Free energy of a four-state model with exclusions on the square lattice

Each site of the infinite square lattice is in one of the states a, b, c, d. Nearest neighbours may not form the pairs bd, cd or dd, in either order. The states have activities (1, 3, 1, 2). Bound κ = lim Z^(1/N), where Z sums these weights on a rectangle of N sites with free boundaries. The free energy per site is −kT ln κ.

Bounds are rounded outwards (lower ones down, upper ones up). Gaps and percentages come from the printed numbers.

Let λₙ and μₙ be the growth factors of Z per row on an open strip and on a cylinder, with rows of n sites. Building Z column by column instead uses a matrix S that is symmetric, because the weights are mirror symmetric. Rayleigh's principle for S, with half of a strip as trial vector, gives κ^(n−m) ≥ λₙ/λₘ for odd m < n, and tr Sⁿ gives κⁿ ≤ μₙ for even n (Calkin–Wilf).

Each growth factor is the top eigenvalue of a transfer matrix T. Rows equivalent under spatial symmetry form one class, as do those joined by a slash, which continue alike. Entry (i, j) sums the weights of all rows of class j that can follow one of class i. Rows that are forbidden, or that nothing can follow, are left out.

Strip of 1, on a, b/c, d: T = [1 4 2; 1 4 0; 1 0 0] has the characteristic factor x³ − 5x² − 2x + 8, so λ₁ ≈ 5.0839.
Strip of 2, on aa, ab/ac, ad, bb/bc/cc: T = [1 8 4 16; 1 8 2 16; 1 4 2 0; 1 8 0 16] has the characteristic factor x³ − 27x² + 38x + 200, so λ₂ ≈ 25.175. Closing it changes nothing, so μ₂ = λ₂.
Strip of 3, on aaa, aab/aac, aad, aba/aca, abb/abc/acb/acc, ada, bab/bac/cac, bad/cad, bbb/bbc/bcb/bcc/cbc/ccc, dad: T = [1 8 4 4 32 2 16 16 64 4; 1 8 2 4 32 2 16 8 64 0; 1 4 2 4 16 2 0 0 0 0; 1 8 4 4 32 0 16 16 64 4; 1 8 2 4 32 0 16 8 64 0; 1 8 4 0 0 0 16 16 0 4; 1 8 0 4 32 2 16 0 64 0; 1 4 0 4 16 2 0 0 0 0; 1 8 0 4 32 0 16 0 64 0; 1 0 0 4 0 2 0 0 0 0] maps (277, 272, 56, 276, 271, 63, 268, 55, 267, 12) to (34883, 34283, 7043, 34757, 34157, 7893, 33731, 6931, 33605, 1507), so 7893/63 ≤ λ₃ ≤ 34157/271. Numerically, λ₃ ≈ 125.92.
Cylinder of 3, on aaa, aab/aac, aad, abb/abc/acc, bbb/bbc/bcc/ccc: T = [1 12 6 48 64; 1 12 4 48 64; 1 8 4 16 0; 1 12 2 48 64; 1 12 0 48 64] has the characteristic factor x³ − 129x² + 430x + 5000, so μ₃ ≈ 125.25.
Cylinder of 4, on aaaa, aaab/aaac, aaad, aabb/aabc/aacc, abab/abac/acac, abad/acad, abbb/abbc/abcb/abcc/acbc/accc, adad, bbbb/bbbc/bbcc/bcbc/bccc/cccc: T = [1 16 8 64 32 32 256 8 256; 1 16 6 64 32 24 256 4 256; 1 12 6 32 16 16 64 4 0; 1 16 4 64 32 16 256 0 256; 1 16 4 64 32 16 256 4 256; 1 12 4 32 16 16 64 4 0; 1 16 2 64 32 8 256 0 256; 1 8 4 0 16 16 0 4 0; 1 16 0 64 32 0 256 0 256] maps (259, 258, 53, 257, 257, 53, 256, 12, 255) to (162091, 161513, 33289, 160935, 160983, 33183, 160405, 7543, 159875), so 162091/259 ≤ μ₄ ≤ 7543/12. Numerically, μ₄ ≈ 626.67.

Each eigenvalue lies between a Rayleigh quotient and the largest ratio (Tv)ᵢ/vᵢ of a positive vector (Collatz–Wielandt), and what follows uses those enclosures unrounded, or the exact values. The table takes the best m, and gives the least gap so far in ln κ over the estimated entropy, Δ ≈ 0.953 per site. The time at n = 5 includes finding μ₅.
n | m | κ ≥ | κ ≤ | gap/Δ | time
2 | 1 | 4.9519 | 5.0175 | 1.4% | <0.01 s
3 | 1 | 4.9768 | – | 0.85% | <0.01 s
4 | 3 | 5.00314 | 5.00334 | 0.0042% | <0.01 s
5 | 3 | 5.00322 | – | 0.0025% | 0.02 s
6 | 5 | 5.00331531 | 5.00331611 | 1.7×10⁻⁵% | 0.06 s
7 | 5 | 5.00331565 | – | 9.6×10⁻⁶% | 0.06 s
8 | 7 | 5.0033160385 | 5.0033160421 | 7.6×10⁻⁸% | 2 s

Parity matters here: μ₃^(1/3) = 5.003306 is below κ. In ln κ, the row n = 4 lies 0.0037% of Δ below the best lower bound and 0.00050% above the best upper one, whereas the naive λ₄^(1/4) = 5.0100 lies 0.14% above the upper.

Altogether 1.61010090030 ≤ ln κ ≤ 1.61010090103. Averaging each interaction independently, like Pauling, gives κ ≈ 7 × (29/49)² = 2.4519, whose logarithm lies 75% of Δ below the lower bound.